Lower bounds from spin-reflection positivity for a 16-site piece of the square lattice in the attractive Hubbard model

The sites, with one orbital each, lie on a square grid:

     1
 2   3       4   5
 6   7   8   9  10
11  12  13
14  15  16

The 21 nearest-neighbour bonds are 2–3, 4–5, 6–7–8–9–10, 11–12–13, 14–15–16, 1–3, 2–6, 3–7, 4–9, 5–10, 6–11, 7–12, 8–13, 11–14, 12–15 and 13–16. The Hamiltonian is H = −Σ tᵢⱼhᵢⱼ + U Σ nᵢ↑nᵢ↓, where hᵢⱼ = Σσ (c†ᵢσ cⱼσ + h.c.) hops along a bond. The hopping tᵢⱼ is 0.5 on the diagonals 1–2, 2–7, 3–6, 3–8, 4–8, 4–10, 5–9, 6–12, 7–11, 7–13, 8–12, 9–13, 11–15, 12–14, 12–16 and 13–15, and 1 on the other bonds, with U = −4.

E(N) is the lowest energy of this finite lattice model with N electrons. We certify E(4) and its even neighbours.

Bounds are rounded outwards (lower ones down, upper ones up), unless marked ≈. Differences and percentages come from the printed numbers, and errors marked < are rounded up.

Every multiplet of 4 electrons has a state with two of each spin. Its amplitudes form a 120×120 matrix W, indexed by the up and down occupations a and b. H acts as L(W) = TW + WT + D∘W, where T is the one-body operator for two spinless fermions, ∘ multiplies entries and D(a, b) = −4a·b. So D is minus a Gram matrix.

Replacing a Hermitian W by |W| can't raise that term and changes no other, so some lowest state has W₀ ⪰ 0 (Lieb). If W ≻ 0 and L(W) ⪰ eW, then E(4) tr(W₀W) = tr(W₀L(W)) ≥ e tr(W₀W). This matrix form of Barta's bound needs only 120×120 factorizations for 14,400 amplitudes. The one-electron levels are −4.152, −2.732, −2.428, −1.418, −0.825, −0.249, 0.372, 0.478, 0.611, 0.980, 1.113, 1.442, 1.577, 1.637, 1.717 and 1.877. W = 1 has L(W) = 2T − 8, so the lowest two give e ≈ 2×(−6.884) − 8 = −21.768. The best determinant found gives −15.18247 and a converged Lanczos vector −15.93682. Errors below are measured from the latter, as shares of the correlation energy between the two, 0.75435.

The matrix exp(−βT) is a number-projected BCS state, and multiplying its entries by exp(−gD), a Gutzwiller factor, keeps it positive. With tr W² = 1 and δ = 10⁻⁷ added to the diagonal, the largest e and the Rayleigh quotient bracket E(4) (a dash is below −100):

β | g = 0 | g = 0.05 | g = 0.1 | g = 0.2 | g = 0.3
0.3 | [−17.3, −13.9] | [−17.6, −13.3] | [−18.0, −12.7] | [−18.8, −11.4] | [−19.5, −10.4]
0.5 | [−29, −15.19] | [−16.55, −15.05] | [−16.88, −14.6] | [−17.7, −13.4] | [−18.4, −12.0]
0.7 | [−82, −15.35] | [−22.6, −15.52] | [−16.38, −15.44] | [−17.1, −14.5] | [−17.8, −13.1]
1.5 | [–, −15.11] | [−39, −15.51] | [−22.5, −15.75] | [−18.0, −15.55] | [−17.5, −14.4]
3 | [–, −15.07] | [−57, −15.47] | [−47, −15.73] | [−39, −15.63] | [−35, −14.6]
10 | [–, −15.10] | [−80, −15.49] | [−60, −15.74] | [−44, −15.66] | [−38, −14.7]

The best lower bound here, at β = 0.7 and g = 0.1, errs by 59%, and the best upper bound, at β = 1.5 and g = 0.1, by 25%. The latter state's own lower bound is worse than that of W = 1. Lanczos vectors grown from W = 1 needn't be positive, so δ is tuned for their lower bounds.

steps | least eigenvalue of W | δ | E(4) ≥ | error | E(4) ≤ | error
4 | −0.01 | 0.1 | −17.02 | 144% | −15.264 | 89%
8 | −8×10⁻⁴ | 0.03 | −17.48 | 205% | −15.831 | 14%
12 | −0.004 | 0.1 | −18.38 | 324% | −15.915 | 2.9%
16 | −5×10⁻⁶ | 0.003 | −16.32 | 51% | −15.93628 | 0.072%
24 | 3×10⁻⁵ | 10⁻⁴ | −15.978 | 5.5% | −15.93682 | <0.002%

After 67 Lanczos steps, W's eigenvalues begin 0.924, 0.185, 0.156, 0.148 and 0.117. With δ = 10⁻⁷ it proves −15.93684 ≤ E(4) ≤ −15.93682, in 0.07 s. Other sectors go the same way.

N | size of W | free electrons | E(N) ≥ | E(N) ≤ | E(N) − E(N − 2)
2 | 16 | −8.304 | −9.0285 | −9.0284 | –
4 | 120 | −13.768 | −15.9369 | −15.9368 | [−6.9085, −6.9083]
6 | 560 | −18.624 | −22.4604 | −22.4603 | [−6.5236, −6.5234]

So at N = 4 the next pair costs 0.3847 to 0.3851 more than the last, against 0.608 for free electrons.